Building the Kantorovich potential of seven electrons on 13 sites of a honeycomb lattice

A finite lattice model has seven electrons, at most one per site. Along two unit vectors at 60°, the sites are A (3,0), B (6,0), C (1,1), D (2,1), E (4,1), F (5,1), G (0,2), H (2,2), J (3,2), K (0,3), L (1,3), M (3,3), P (1,4):

      A     B
   C D   E F
  G   H J
   K L   M
      P

The Coulomb pair energy 120/r is rounded to w = 120, 69, 60, 45, 40, 35, 33, 30, 28, 26, 23, 23 at squared distances r² = 1, 3, 4, 7, 9, 12, 13, 16, 19, 21, 27, 28. The mean occupations are ρ = A 0.8, B 0.7, C 0.4, D 0.6, E 0.3, F 0.3, G 0.4, H 0.4, J 0.3, K 0.6, L 0.7, M 0.8, P 0.7. A plan is a mixture of configurations (lists of occupied sites) with these means, and V is the least mean repulsion of any plan. No quantum state with these occupations has less.

The pair energies are
   B  C   D  E   F   G   H   J   K   L   M   P
A 40 69 120 69  45  45  69  60  40  45  40  35
B    26  33 69 120  23  35  45  23  28  40  26
C       120 40  30 120  69  45  69  60  35  40
D           60  40  69 120  69  60  69  45  45
E              120  33  69 120  35  45  69  40
F                   26  45  69  28  35  60  33
G                       60  40 120  69  33  45
H                          120  69 120  69  69
J                               45  69 120  60
K                                  120  40  69
L                                       60 120
M                                           69

Given any potential u on the sites, call a configuration's repulsion minus its sum of u its net energy. If c is the lowest of the 1716 net energies, averaging gives V ≥ c + Σ u_i ρ_i. Start from the Fermi–Amaldi potential, 6/7 of Σ_{j≠i} w_ij ρ_j, rounded: u = A 289, B 205, C 338, D 382, E 346, F 303, G 320, H 431, J 405, K 329, L 382, M 284, P 305. The lowest is ACFHJKP, with c = 1178 − 289 − 338 − 303 − 431 − 405 − 329 − 305 = −1222, so V ≥ −1222 + 2261.2 = 1039.2.

If every lowest configuration has at most k electrons in a set S, but ρ(S) > k, raising u on S by δ gains δ(ρ(S) − k), until a fuller configuration ties. Each step scans many sets for an S with a large gain. It lists the configurations that are lowest, then one that ties with them soonest and its present net energy.
1. S = ABDKLM has ρ = 4.2 but gets 2 from ACFHJKP. BCDEKLM has 5 there, at 1146 − 205 − 338 − 382 − 346 − 329 − 382 − 284 = −1120, so δ = 102/3 = 34. Now u = (323, 239, 338, 416, 346, 303, 320, 431, 405, 363, 416, 318, 305), c = −1290, V ≥ 1114.
2. S = ABDHLMP has ρ = 4.7 but gets at most 4 from ACFHJKP, BCDEKLM. ABCHKMP has 5 there, at 1041 − 323 − 239 − 338 − 431 − 363 − 318 − 305 = −1276, so δ = 14. Now u = (337, 253, 338, 430, 346, 303, 320, 445, 405, 363, 430, 332, 319), c = −1346, V ≥ 1123.8.
3. S = LP has ρ = 1.4 but gets 1 from ABCHKMP, BCDEKLM. BDEGLMP has 2 there, at 1090 − 253 − 430 − 346 − 320 − 430 − 332 − 319 = −1340, so δ = 6. Now u = (337, 253, 338, 430, 346, 303, 320, 445, 405, 363, 436, 332, 325), c = −1352, V ≥ 1126.2.
4. S = ADKLMP has ρ = 4.2 but gets 4 from ABCHKMP, BCDEKLM, BDEGLMP. ABDEKLM has 5 there, at 1150 − 337 − 253 − 430 − 346 − 363 − 436 − 332 = −1347, so δ = 5. Now u = (342, 253, 338, 435, 346, 303, 320, 445, 405, 368, 441, 337, 330), c = −1372, V ≥ 1127.2.
5. S = HL has ρ = 1.1 but gets 1 from ABCHKMP, ABDEKLM, BCDEKLM, BDEGLMP. BDEGHLM has 2 there, at 1218 − 253 − 435 − 346 − 320 − 445 − 441 − 337 = −1359, so δ = 13. Now u = (342, 253, 338, 435, 346, 303, 320, 458, 405, 368, 454, 337, 330), c = −1385, V ≥ 1128.5.
6. S = FJ has ρ = 0.6 but gets none from ABCHKMP, ABDEKLM, BCDEKLM, BDEGHLM, BDEGLMP. ABDGJLM has 1 there, at 1162 − 342 − 253 − 435 − 320 − 405 − 454 − 337 = −1384, so δ = 1. Now u = (342, 253, 338, 435, 346, 304, 320, 458, 406, 368, 454, 337, 330), c = −1385, V ≥ 1129.1.
7. S = JKLMP has ρ = 3.1 but gets at most 3 from ABCHKMP, ABDEKLM, ABDGJLM, ABDGJLP, ACFHKMP, BCDEKLM, BDEGHLM, BDEGLMP. ABDJKLM has 4 there, at 1211 − 342 − 253 − 435 − 406 − 368 − 454 − 337 = −1384, so δ = 1. Now u = (342, 253, 338, 435, 346, 304, 320, 458, 407, 369, 455, 338, 331), c = −1388, V ≥ 1129.2.
8. S = HL has ρ = 1.1 but gets 1 from ABCHKMP, ABDEKLM, ABDGJLM, ABDGJLP, ABDJKLM, ACFHKMP, BCDEKLM, BDEGLMP. ABCHKLM has 2 there, at 1166 − 342 − 253 − 338 − 458 − 369 − 455 − 338 = −1387, so δ = 1. Now u = (342, 253, 338, 435, 346, 304, 320, 459, 407, 369, 456, 338, 331), c = −1389, V ≥ 1129.3.

The lowest configurations can now be mixed into ρ, and such a plan attains the bound:
probability | configuration | repulsion | sum of u
0.2 | ABDGJLP | 1155 | 2544
0.2 | ACFHKMP | 1092 | 2481
0.2 | BDEGLMP | 1090 | 2479
0.1 | ABCHKMP | 1041 | 2430
0.1 | ABDEKLM | 1150 | 2539
0.1 | ABDJKLM | 1211 | 2600
0.1 | ACFHKLM | 1217 | 2606
Hence V = 0.2·1155 + 0.2·1092 + 0.2·1090 + 0.1·1041 + 0.1·1150 + 0.1·1211 + 0.1·1217 = 1129.3, which is 189.37 below the mean field, Σ_{i<j} w_ij ρ_i ρ_j = 1318.67. Relative to that 189.37, the gap was 48% initially, 2.9% after step 2, 1.1% after step 4, 0.11% after step 6 and 0.053% after step 7.

Since c doesn't depend on ρ, the same u is a tangent bound for every other density:
charge moved | tangent bound | exact | an optimal plan
0.1 from L to P | 1129.3 − 0.1·125 = 1116.8 | 1116.8 | 0.3 ACFHKMP + 0.2 ABDGJLP + 0.2 BDEGLMP + 0.1 ABCHKMP + 0.1 ABDEKLM + 0.1 ABDJKLM
0.2 from H to D | 1129.3 − 0.2·24 = 1124.5 | 1129.9 | 0.2 ABDGJLP + 0.2 ADFGLMP + 0.1 ABCHKMP + 0.1 ABDEKLM + 0.1 ABDJKLM + 0.1 ACFHKMP + 0.1 BCDEKLM + 0.1 BCDEKMP
0.3 from D to K | 1129.3 − 0.3·66 = 1109.5 | 1128.4 | 0.3 AFGHKMP + 0.1 ABCEKLM + 0.1 ABCHKLM + 0.1 ABCJKLM + 0.1 ABCJKLP + 0.1 ABDJKLP + 0.1 BDEGLMP + 0.1 BDEKLMP
0.4 from H to K | 1129.3 − 0.4·90 = 1093.3 | 1123.7 | 0.2 ABCJKLP + 0.2 ADFGKMP + 0.1 ABCEKLM + 0.1 ABCJKLM + 0.1 ABDKLMP + 0.1 ADFKLMP + 0.1 BDEGKLM + 0.1 BDEGKMP